Ising model on the hyperkagome lattice, with J₁, J₂, J₂′ and Y

The infinite hyperkagome lattice has sites (1,−1,−1), (2,0,−1), (−1,1,−1), (1,0,0), (0,1,0), (−1,2,0), (−1,−1,1), (0,0,1), (2,2,1), (0,−1,2), (2,1,2), (1,2,2), repeated with periods (4,0,0), (0,4,0) and (0,0,4), with metric R² = x² + y² + z². Each site has a spin σ = ±1, and H = Σ J σᵢσⱼ + Σ Y σᵢσⱼσₖσₗ, counting each pair once, with couplings labelled by symmetry class. Y acts on every image of the tetrahedron (1,0,0), (0,1,0), (−1,−1,1), (0,0,1) (2 per site).

class | R² | example | pairs per site
1 | 2 | (1,0,0) to (0,1,0) | 2
2 | 6 | (2,0,−1) to (0,1,0) | 2
2′ | 6 | (1,0,0) to (−1,−1,1) | 1

Bound the ground-state energy per site, E₀, for (J₁, J₂, J₂′, Y) = (−8, 2, 4, 1), (6, 1, 6, 2), (4, −2, 1, −1) and (6, 4, 4, 1).

With spatial averages C = ⟨σᵢσⱼ⟩ and U = ⟨σᵢσⱼσₖσₗ⟩, the energy per site is E = 2J₁C₁ + 2J₂C₂ + J₂′C₂′ + 2YU. An inequality that holds in every state of a small cluster can be averaged over all the cluster's symmetry images. That makes it a linear constraint on these moments in any configuration, periodic or not. Below, a, b, c, … are the values on a cluster's sites, in order, and brackets give the classes of their pairs. Each step adds a constraint that the last optimum violates, and minimizes E again. The steps were picked from a wider search, with the final certificate known.

For (−8, 2, 4, 1), E = −16C₁ + 4C₂ + 4C₂′ + 2U. Term by term, E ≥ −26 at the moments (C₁, C₂, C₂′, U) = (1, −1, −1, −1).
On the triangle a (1,−1,−1), b (1,0,0), c (0,1,0) [ab, bc in class 1; ac in 2′], ⟨(a−b+c)²⟩ = 3 − 4C₁ + 2C₂′ ≥ 1, as the sum is odd, so L₁ = 1 − 2C₁ + C₂′ ≥ 0. It was −2 at the last optimum; now linear programming gives E ≥ −18 at (1, −1, 1, −1).
On the triangle a (2,0,−1), b (1,0,0), c (0,1,0) [ab, bc in 1; ac in 2], (a−b+c)² ≥ 1 gives L₂ = 1 − 2C₁ + C₂ ≥ 0. It was −2; now E ≥ −10 at (1, 1, 1, −1).
On the tetrahedron a (1,0,0), b (0,1,0), c (−1,−1,1), d (0,0,1) [ab, ad, bd, cd in 1; bc in 2; ac in 2′; abcd in U], ⟨(1−a)(1+b)(1+c)(1−d) + (1+a)(1−b)(1−c)(1+d)⟩ = 2 − 4C₁ + 2C₂ − 2C₂′ + 2U, so L₃ = 1 − 2C₁ + C₂ − C₂′ + U ≥ 0. It was −2, but (0, −1, −1, −1) still reaches −10.
On (1,0,0), (0,1,0), (−1,−1,1) [ab in 1; bc in 2; ac in 2′], (a+b+c)² ≥ 1 gives L₄ = 1 + C₁ + C₂ + C₂′ ≥ 0. It was −1; now E ≥ −46/5 at (1/5, −3/5, −3/5, −3/5).
The certificate is E + 46/5 = (26/5)L₁ + (6/5)L₂ + 2L₃ + (4/5)L₄, in which no term is negative. From above, a search of periodic cells suggests σ = +1 only at (0,−1,−6), (1,2,−6), (0,3,−6), (1,−1,−5), (1,3,−5), (1,0,−4), (0,1,−4), (2,2,−3), (2,1,−2), (−3,2,−2), (1,2,−2), (2,0,−1), (1,3,−1), (−5,−2,0), (−3,0,0), (1,0,0), (−4,1,0), (0,1,0), (−5,2,0), (−1,2,0), (7,2,0), (1,4,0), (3,−1,1), (0,0,1), (4,0,1), (−2,2,1), (2,2,1), (−1,3,1), (3,3,1), (7,3,1), (0,4,1), (2,1,2), (4,3,2), (−2,0,3), (2,0,3), (3,1,3), (7,1,3), (3,5,3), (0,0,5), (2,1,6), (1,2,6), (0,3,6), (3,1,7), (1,3,7), (0,1,8), with periods (4,4,−4), (−4,4,4), (8,4,8) (96-site cell). Per cell 70 of 192, 140 of 192 and 70 of 96 pairs are antiparallel, and the moments are (13/48, −11/24, −11/24, −11/24), so −46/5 ≤ E₀ ≤ −107/12. The gap, (4/5)·(17/48) = 17/60, comes from L₄ = 17/48. The search did not close it.
Relative to the ordering energy (a uniformly random configuration’s energy minus this one’s), 107/12, the gap went 192%, 102%, 12%, 12%, 3.2%, and dropping one constraint widens it to 102% (L₁), 12% (L₂), 12% (L₃) or 12% (L₄). The simpler choice of σ = −1 only at (3,1,−5), (1,2,−2), (0,3,−2), (1,3,−1), (1,0,0), (0,1,0), (3,2,0), (1,4,0), (0,5,0), (3,6,0), (3,−5,1), (2,−2,1), (0,0,1), (2,2,1), (3,7,1), (0,−5,2), (2,1,2), (1,2,2), (1,−5,3), (2,0,3), (0,0,5), (2,1,6), (2,0,7), (3,1,7), with periods (4,0,0), (0,4,4), (0,8,−8) (48-site cell) has moments (1/6, −1/2, −2/3, −1/2), so the certificate's nonzero terms are L₂ = 1/6 and L₃ = 1/3, and it lies (6/5)·(1/6) + 2·(1/3) = 13/15 above the lower bound.

For (6, 1, 6, 2), E = 12C₁ + 2C₂ + 6C₂′ + 4U. With L₁ to L₄, E ≥ −20 at (−1, 1, −1, −1).
On the sites of L₁, (a+b+c)² ≥ 1 gives L₅ = 1 + 2C₁ + C₂′ ≥ 0. It was −2; now E ≥ −12 at (−1, −1, 1, −1).
On (1,0,0), (0,1,0), (0,0,1) [all pairs in class 1], (a+b+c)² ≥ 1 gives L₆ = 1 + 3C₁ ≥ 0. It was −2; now E ≥ −32/3 at (−1/3, −1/3, −1/3, −1).
On the sites of L₃, ⟨(1−a)(1−b)(1−c)(1−d) + (1+a)(1+b)(1+c)(1+d)⟩ = 2 + 8C₁ + 2C₂ + 2C₂′ + 2U, so L₇ = 1 + 4C₁ + C₂ + C₂′ + U ≥ 0. It was −2; now E ≥ −8 at (0, 1, −1, −1).
On the sites of L₃, ⟨(1−a)(1+b)(1−c)(1+d) + (1+a)(1−b)(1+c)(1−d)⟩ = 2 − 4C₁ − 2C₂ + 2C₂′ + 2U, so L₈ = 1 − 2C₁ − C₂ + C₂′ + U ≥ 0. It was −2; now E ≥ −6 at (0, 0, −1, 0).
The certificate is E + 6 = L₅ + 3L₇ + L₈ + (1 + C₂′). Take σ = −1 only at (2,0,−1), (0,1,0), (−1,2,0), (0,0,1), (2,2,1), (3,3,1), (0,−1,2), (−2,1,2), (1,2,2), (1,−1,3), (−1,1,3), (1,0,4), with periods (4,4,0), (4,0,4), (0,4,4) (24-site cell). Per cell 24 of 48, 24 of 48 and 24 of 24 pairs are antiparallel, which matches the optimum, so E₀ = −6.
Relative to the ordering energy, 6, the gap went 233%, 100%, 78%, 33%, 0, and dropping one constraint reopens it to 11% (L₅), 78% (L₇) or 33% (L₈). For general couplings the multipliers are J₁ − 3J₂ − Y on L₅, J₂ + Y on L₇, Y − J₂ on L₈ and 3J₂ + J₂′ − J₁ − Y on (1 + C₂′). Varying Y alone, the proof holds for 1 ≤ Y ≤ 3. Above 3 the structure is beaten by σ = +1 only where x + 2y ≡ 0, 3 mod 4 (12-site cell), with moments (−1/3, 1, −1/3, −1/3).

For (4, −2, 1, −1), E = 8C₁ − 4C₂ + C₂′ − 2U. With L₁ to L₈, E ≥ −9 at (−1/3, 1, −1/3, 1).
On the sites of L₃, ⟨(1−a)(1+b)(1−c)(1−d) + (1+a)(1−b)(1+c)(1+d)⟩ = 2 − 2C₂ + 2C₂′ − 2U, so L₉ = 1 − C₂ + C₂′ − U ≥ 0. It was −4/3; now E ≥ −23/3 at (−1/3, 1, 1, 1).
On the sites of L₄, (a+b−c)² ≥ 1 gives L₁₀ = 1 + C₁ − C₂ − C₂′ ≥ 0. It was −4/3; now E ≥ −19/3 at (−1/3, 1, −1/3, −1/3).
The certificate is E + 19/3 = (7/3)L₆ + 2L₉ + L₁₀ + (1 − C₂). Take σ = +1 only where x + 2y ≡ 0, 3 mod 4 (12-site cell). Per cell 16 of 24, 0 of 24 and 8 of 12 pairs are antiparallel, which matches the optimum, so E₀ = −19/3.
Relative to the ordering energy, 19/3, the gap went 42%, 21%, 0, and dropping one constraint reopens it to 17% (L₆), 42% (L₉) or 21% (L₁₀). For general couplings the multipliers are (2J₁ + J₂′ + 2Y)/3 on L₆, −2Y on L₉, −J₂′ − 2Y on L₁₀ and J₂′ + 4Y − 2J₂ on (1 − C₂). Varying Y alone, the proof holds for −5/4 ≤ Y ≤ −1/2.

For (6, 4, 4, 1), E = 12C₁ + 8C₂ + 4C₂′ + 2U. With L₁ to L₁₀, E ≥ −26/3 at (−1/3, −1, 1/3, 1).
On the sites of L₂, (a+b+c)² ≥ 1 gives L₁₁ = 1 + 2C₁ + C₂ ≥ 0. It was −2/3; now E ≥ −8 at (0, −1, 0, 0).
The certificate is E + 8 = 2L₄ + 2L₇ + L₁₁ + 3(1 + C₂). Take σ = −1 only at (0,1,0), (3,2,0), (1,2,2), (0,3,2), (3,1,3), (1,3,3), with periods (4,0,0), (0,4,0), (0,0,4) (12-site cell). Per cell 12 of 24, 24 of 24 and 6 of 12 pairs are antiparallel, which matches the optimum, so E₀ = −8.
Relative to the ordering energy, 8, the gap went 8.3%, 0, and dropping one constraint reopens it to 25% (L₄), 25% (L₇) or 8.3% (L₁₁). As C₂′ = L₄ − (1/2)L₁₁ − (1/2)(1 + C₂), any configuration within ε of E₀ has −(1/2)ε ≤ C₂′ ≤ (1/2)ε.

The searches whose results were kept took 1 s.